The order of the S and P 1s 3ℓ levels of charges −1, −1, +6 with masses 1, 1, ∞ in a plane

Particles 1, 2 and 3 have charges −1, −1, +6 and masses 1, 1, ∞, and move in a continuous plane, with 1/r potentials. The first two are identical, with spin ½. With ħ = 1,
H = p₁²/2 + p₂²/2 − 6/r₁ − 6/r₂ + 1/r₁₂,
where r₁ and r₂ are measured from particle 3.
Without the repulsion, the second ³S, the third ¹S, the second ³P and the second ¹P levels coincide, in the shell 1s 3ℓ. Here S means angular momentum 0 with even parity under reflection, and P angular momentum 1. The superscripts 1 and 3 mean symmetry and antisymmetry in the positions of 1 and 2. In all these sectors the continuum starts at E∞ = −72, the 1s energy of the pair (1, 3). Prove in which order the levels lie, by enclosing their binding energies B = E∞ − E.

Bounds and intervals are rounded outwards (lower ends down, upper ends up). So are the percentages, which come from the printed intervals.

First-order perturbation theory, which proves no order, starts from B = 2.880 and raises the energies by these amounts:
level | direct repulsion | exchange | B
³S | 0.890 | −0.052 | 2.042
¹S | 0.890 | 0.052 | 1.938
³P | 0.978 | −0.044 | 1.946
¹P | 0.978 | 0.044 | 1.858
It suggests the energy order ³S < ³P < ¹S < ¹P.

A proof needs an upper bound on one level to fall below a lower bound on another. Bazley's projection replaces 1/r₁₂ by the inverse of the matrix of r₁₂ on j hydrogenic states, which by Cauchy–Schwarz lowers every level. It bounds B for each level and for the next one of its sector:
level | j | B ≤ | next level's B ≤ | exponents of r₁, r₂ in its trial function
³S | 7 | 2.177 | 1.095 | (12, 2.6) (14, 14)
¹S | 9 | 2.170 | 1.093 | (12, 3.4) (14, 14)
³P | 7 | 2.125 | 1.079 | (12, 3.4) (14, 14)
¹P | 7 | 2.118 | 1.077 | (12, 3.4) (14, 14)

With ρ the bound on the next level, Temple's inequality E ≥ ⟨H⟩ − σ²/(ρ − ⟨H⟩) turns a function of small variance σ² into a lower bound, and Lehmann's method picks the best one. Rayleigh–Ritz gives the upper bound. The functions are those exponentials times angular factors and polynomials of degree up to Ω in r₁, r₂, r₁₂, with exact cusps. Some exponents were tuned beforehand with dozens of terms, which the times leave out. Brackets give the best interval for B so far, Bazley's bound included. A level is refined, up to Ω = 11 or 380 terms, only while its interval overlaps another's, and otherwise keeps its last one.
Ω = 3 (up to 15 terms, 0.09 s): ³S [2.077, 2.177], ¹S [1.41, 2.17], ³P [1.951, 2.125], ¹P [1.878, 2.118]. Nothing new is decided.
Ω = 4 (up to 37 terms, 0.3 s): ³S [2.093, 2.122], ¹S [1.96, 2.17], ³P [2.007, 2.081], ¹P [1.954, 2.042]. In energy, this puts ³S below ³P and ¹P.
Ω = 5 (up to 73 terms, 1 s): ³S [2.0939, 2.0952], ¹S [2.013, 2.056], ³P [2.0143, 2.0204], ¹P [1.9632, 1.9725]. In energy, this puts ³S below ¹S; ¹S below ¹P; ³P below ¹P.
Ω = 6 (up to 126 terms, 2 s): ¹S [2.020, 2.031], ³P [2.01514, 2.01543]. In energy, this puts ¹S below ³P.

So the energies obey ³S < ¹S < ³P < ¹P. Between neighbours whose order is proved, B falls by 3.0 to 3.6% from ³S to ¹S, 0.22 to 0.79% from ¹S to ³P and 2.1 to 2.6% from ³P to ¹P. First order misplaces ³P below ¹S. Upper bounds on the energies alone would have put, for example, ³P below ¹S at Ω = 5.